Order of two Bloch levels at X in an orthorhombic lattice with space group Pccn

A particle in the infinite continuum has H = −∇² + V, with

V = −2.5 C₁ − 2 C₂ − 1.5 C₃
C₁ = sin x sin y
C₂ = cos x cos y cos z
C₃ = sin y sin 2z

The coordinates are the phases bᵢ·r of the cell's reciprocal basis, so ∇² = ∂x² + 1.5∂y² + 2∂z², with energies in units of ħ²b₁²/2m. Reciprocal vectors G = (h, j, l) have integer entries, and |G|² = h² + 1.5j² + 2l².

At Bloch vector k = (1/2, 0, 0), sector A is odd under (x, y, z) → (−x + π, y, z + π) and (x, −y + π, z + π). Sector B is even under (−x, −y, −z) and (x, −y + π, z + π). Bound their lowest levels, E_A and E_B, and Δ = E_B − E_A.

Bounds are rounded outwards (lower ones down, upper ones up). Percentages, and bounds on Δ for this V, come from the printed numbers.

Term by term V ≥ −(2.5×1 + 2×1 + 1.5×1) = −6, and subdividing the cell proves V ≥ v = −4.01.

Sector A has symmetrized waves of kinetic energy 1.75, 2.25, 2.25, …, of which 19 are needed.

function | kinetic energy t | mean square
f₁ = cos(x/2) cos y − sin(x/2) cos y | 1.75 | 1/2
f₂ = cos(x/2 + z) + sin(x/2 − z) | 2.25 | 1
f₃ = sin(x/2 + z) + cos(x/2 − z) | 2.25 | 1
f₄ = cos(3x/2) cos y + sin(3x/2) cos y | 3.75 | 1/2
f₅ = cos(x/2 + z) sin y + sin(x/2 − z) sin y | 3.75 | 1/2
f₆ = cos(3x/2 + z) − sin(3x/2 − z) | 4.25 | 1
f₇ = sin(3x/2 + z) − cos(3x/2 − z) | 4.25 | 1
f₈ = sin(3x/2 + z) sin y − cos(3x/2 − z) sin y | 5.75 | 1/2
f₉ = cos(x/2) sin 2y − sin(x/2) sin 2y | 6.25 | 1/2
f₁₀ = cos(3x/2) sin 2y + sin(3x/2) sin 2y | 8.25 | 1/2
f₁₁ = cos(x/2 + z) cos 2y + sin(x/2 − z) cos 2y | 8.25 | 1/2
f₁₂ = sin(x/2 + z) cos 2y + cos(x/2 − z) cos 2y | 8.25 | 1/2
f₁₃ = sin(x/2 + 2z) cos y − cos(x/2 − 2z) cos y | 9.75 | 1/2
f₁₄ = cos(3x/2 + z) cos 2y − sin(3x/2 − z) cos 2y | 10.25 | 1/2
f₁₅ = sin(3x/2 + z) cos 2y − cos(3x/2 − z) cos 2y | 10.25 | 1/2
f₁₆ = cos(3x/2 + 2z) cos y + sin(3x/2 − 2z) cos y | 11.75 | 1/2
f₁₇ = sin(x/2 + 2z) sin 2y − cos(x/2 − 2z) sin 2y | 14.25 | 1/2
f₁₈ = cos(x/2 + 2z) sin 2y − sin(x/2 − 2z) sin 2y | 14.25 | 1/2
f₁₉ = sin(x/2 + 3z) sin y + cos(x/2 − 3z) sin y | 19.75 | 1/2

C₁f₁ = −(1/4) f₉ + (1/4) f₁₀
C₂f₁ = (1/8) f₂ + (1/8) f₃ + (1/8) f₆ − (1/8) f₇ + (1/8) f₁₁ + (1/8) f₁₂ + (1/8) f₁₄ − (1/8) f₁₅
C₃f₁ = (1/4) f₁₇ + (1/4) f₁₈
Vf₁ = −0.25 f₂ − 0.25 f₃ − 0.25 f₆ + 0.25 f₇ + 0.625 f₉ − 0.625 f₁₀ − 0.25 f₁₁ − 0.25 f₁₂ − 0.25 f₁₄ + 0.25 f₁₅ − 0.375 f₁₇ − 0.375 f₁₈
C₁f₂ = (1/2) f₅ + (1/2) f₈
C₂f₂ = (1/4) f₁ + (1/4) f₄ − (1/4) f₁₃ + (1/4) f₁₆
C₃f₂ = −(1/2) f₅ + (1/2) f₁₉
Vf₂ = −0.5 f₁ − 0.5 f₄ − 0.5 f₅ − 1.25 f₈ + 0.5 f₁₃ − 0.5 f₁₆ − 0.75 f₁₉

So f₁ has energy θ = 1.75, and squared couplings (after normalization) w₂ = 0.25²×2 = 0.125, w₃ = 0.25²×2 = 0.125, w₆ = 0.25²×2 = 0.125, w₇ = 0.25²×2 = 0.125, w₉ = 0.625² = 0.390625, w₁₀ = 0.625² = 0.390625, w₁₁ = 0.25² = 0.0625, w₁₂ = 0.25² = 0.0625, w₁₄ = 0.25² = 0.0625, w₁₅ = 0.25² = 0.0625, w₁₇ = 0.375² = 0.140625 and w₁₈ = 0.375² = 0.140625. Orthogonal to f₁ and f₂, H ≥ t + v ≥ 2.25 − 4.01 = −1.76. So E = −1.8 is a lower bound if the Schur complement of H − E on f₁ and f₂ is nonnegative. Each other function lowers that by at most the product of its couplings over t + v − E, which leaves 1/2 × [[a, b], [b, c]], with
a = 3.55 − 0.125/0.04 − 0.25/2.04 − 0.390625/4.04 − 0.515625/6.04 − 0.125/8.04 − 0.28125/12.04 ≥ 0.081
c = 8.1 − 0.5/1.54 − 1.5625/3.54 − 0.25/7.54 − 0.25/9.54 − 0.5625/17.54 ≥ 7.242
b = −0.5
As a > 0 and ac ≥ b², E_A ≥ −1.8. From above, f₁ + u f₂ has energy (1.75 − u + 4.5 u²)/(1 + 2 u²), and u = 0.37 gives E_A ≤ 1.57.

Sector B starts at t = 0.25, 1.75, 2.25, …, of which 20 are needed.

function | t | mean square
g₁ = cos(x/2) | 0.25 | 1/2
g₂ = sin(x/2) sin y | 1.75 | 1/4
g₃ = cos(3x/2) | 2.25 | 1/2
g₄ = sin(3x/2) sin y | 3.75 | 1/4
g₅ = cos(x/2 + z) cos y | 3.75 | 1/4
g₆ = cos(x/2 − z) cos y | 3.75 | 1/4
g₇ = cos(3x/2 + z) cos y | 5.75 | 1/4
g₈ = cos(3x/2 − z) cos y | 5.75 | 1/4
g₉ = cos(x/2) cos 2y | 6.25 | 1/4
g₁₀ = cos(3x/2) cos 2y | 8.25 | 1/4
g₁₁ = sin(x/2 + z) sin 2y | 8.25 | 1/4
g₁₂ = sin(x/2 − z) sin 2y | 8.25 | 1/4
g₁₃ = cos(x/2 + 2z) | 8.25 | 1/2
g₁₄ = cos(x/2 − 2z) | 8.25 | 1/2
g₁₅ = sin(x/2 + 2z) sin y | 9.75 | 1/4
g₁₆ = sin(x/2 − 2z) sin y | 9.75 | 1/4
g₁₇ = sin(3x/2 + z) sin 2y | 10.25 | 1/4
g₁₈ = sin(3x/2 − z) sin 2y | 10.25 | 1/4
g₁₉ = cos(x/2 + 2z) cos 2y | 14.25 | 1/4
g₂₀ = cos(x/2 − 2z) cos 2y | 14.25 | 1/4

C₁g₁ = (1/2) g₂ + (1/2) g₄
C₂g₁ = (1/4) g₅ + (1/4) g₆ + (1/4) g₇ + (1/4) g₈
C₃g₁ = (1/2) g₁₅ − (1/2) g₁₆
Vg₁ = −1.25 g₂ − 1.25 g₄ − 0.5 g₅ − 0.5 g₆ − 0.5 g₇ − 0.5 g₈ − 0.75 g₁₅ + 0.75 g₁₆
C₁g₂ = (1/4) g₁ − (1/4) g₃ − (1/4) g₉ + (1/4) g₁₀
C₂g₂ = −(1/8) g₁₁ − (1/8) g₁₂ + (1/8) g₁₇ + (1/8) g₁₈
C₃g₂ = −(1/4) g₁₃ + (1/4) g₁₄ + (1/4) g₁₉ − (1/4) g₂₀
Vg₂ = −0.625 g₁ + 0.625 g₃ + 0.625 g₉ − 0.625 g₁₀ + 0.25 g₁₁ + 0.25 g₁₂ + 0.375 g₁₃ − 0.375 g₁₄ − 0.25 g₁₇ − 0.25 g₁₈ − 0.375 g₁₉ + 0.375 g₂₀

Here θ = 0.25, and w₂ = 1.25²/2 = 0.78125, w₄ = 1.25²/2 = 0.78125, w₅ = 0.5²/2 = 0.125, w₆ = 0.5²/2 = 0.125, w₇ = 0.5²/2 = 0.125, w₈ = 0.5²/2 = 0.125, w₁₅ = 0.75²/2 = 0.28125 and w₁₆ = 0.75²/2 = 0.28125. Keeping g₁ and g₂, with E = −2.03 below 2.25 − 4.01:
a = 2.28 − 1.03125/1.77 − 0.25/3.77 − 0.5625/7.77 ≥ 1.558
c = 1.89 − 0.390625/0.27 − 0.1953125/4.27 − 0.5390625/6.27 − 0.0625/8.27 − 0.140625/12.27 ≥ 0.292
b = −0.625
As a > 0 and ac ≥ b², E_B ≥ −2.03. From above, g₁ + u g₂ has energy (0.25 − 1.25 u + 0.875 u²)/(1 + 0.5 u²), and u = 0.65 gives E_B ≤ −0.15.

So far −3.6 ≤ Δ ≤ 1.65, which leaves the order open. Now let P project on a sector's n functions of least kinetic energy, listed above or not. Ritz's upper bound ignores the rest. Schur's lower bound keeps the couplings to them, but lowers V to −4.01 among them. Aronszajn's lowers W = V + 4.01 ≥ 0 to WP(PWP)⁻¹PW, and also bounds the second level, which Temple's inequality needs.

sector | n | Ritz (upper) | Schur | Aronszajn | Temple | (upper − best lower)/splitting | time
A | 1 | 1.75 | −1.84 | −1.77 | no bound | 242% | 6 ms
A | 3 | 1.45 | −1.01 | −0.53 | no bound | 136% | 7 ms
A | 8 | 1.13 | 0.50 | 0.62 | no bound | 35% | 6 ms
A | 21 | 0.967 | 0.882 | 0.888 | −0.907 | 5.4% | 5 ms
A | 48 | 0.923 | 0.906 | 0.907 | 0.346 | 1.1% | 10 ms
A | 108 | 0.909491 | 0.909427 | 0.909428 | 0.904688 | 0.0043% | 27 ms
A | 243 | 0.9094354 | 0.9094334 | 0.9094334 | 0.9091981 | 0.00014% | 0.2 s
B | 1 | 0.25 | −2.61 | −2.38 | no bound | 181% | 4 ms
B | 3 | −0.22 | −1.26 | −1.09 | no bound | 60% | 4 ms
B | 8 | −0.43 | −0.62 | −0.60 | −1.13 | 12% | 4 ms
B | 20 | −0.525 | −0.555 | −0.553 | −0.686 | 1.9% | 6 ms
B | 45 | −0.54546 | −0.54620 | −0.54618 | −0.55498 | 0.049% | 10 ms
B | 101 | −0.54597 | −0.54610 | −0.54610 | −0.54845 | 0.0089% | 27 ms
B | 230 | −0.54608895 | −0.54608906 | −0.54608906 | −0.54609266 | 7.6×10⁻⁶% | 0.1 s

Hence −1.45552446 ≤ Δ ≤ −1.45552235, and B is lower. Among all the levels at this k (uncertified), E_A is shared by bands 3 and 4 and E_B is shared by bands 1 and 2.

First-order perturbation theory gives Δ = −1.5. Second order gives 1.75 − 0.25/0.5 − 0.25/2.5 − 0.390625/4.5 − 0.515625/6.5 − 0.125/8.5 − 0.28125/12.5 ≈ 0.947 for A, which is provably too high, by about 2.6% of |Δ|. For B it gives 0.25 − 0.78125/1.5 − 1.03125/3.5 − 0.25/5.5 − 0.5625/9.5 ≈ −0.670, which is provably too low, by about 8.5% of |Δ|.

With λV in place of V, the two unrounded second-order sums predict Δ ≈ −1.5 − 0.1168 λ².

λ | predicted | certified Δ
−1 | −1.62 | [−1.46, −1.45]
0.25 | −1.51 | [−1.51, −1.50]
0.5 | −1.53 | [−1.53, −1.52]
1 | −1.62 | [−1.46, −1.45]
2 | −1.97 | [−1.06, −1.05]
4 | −3.37 | [−0.504, −0.501]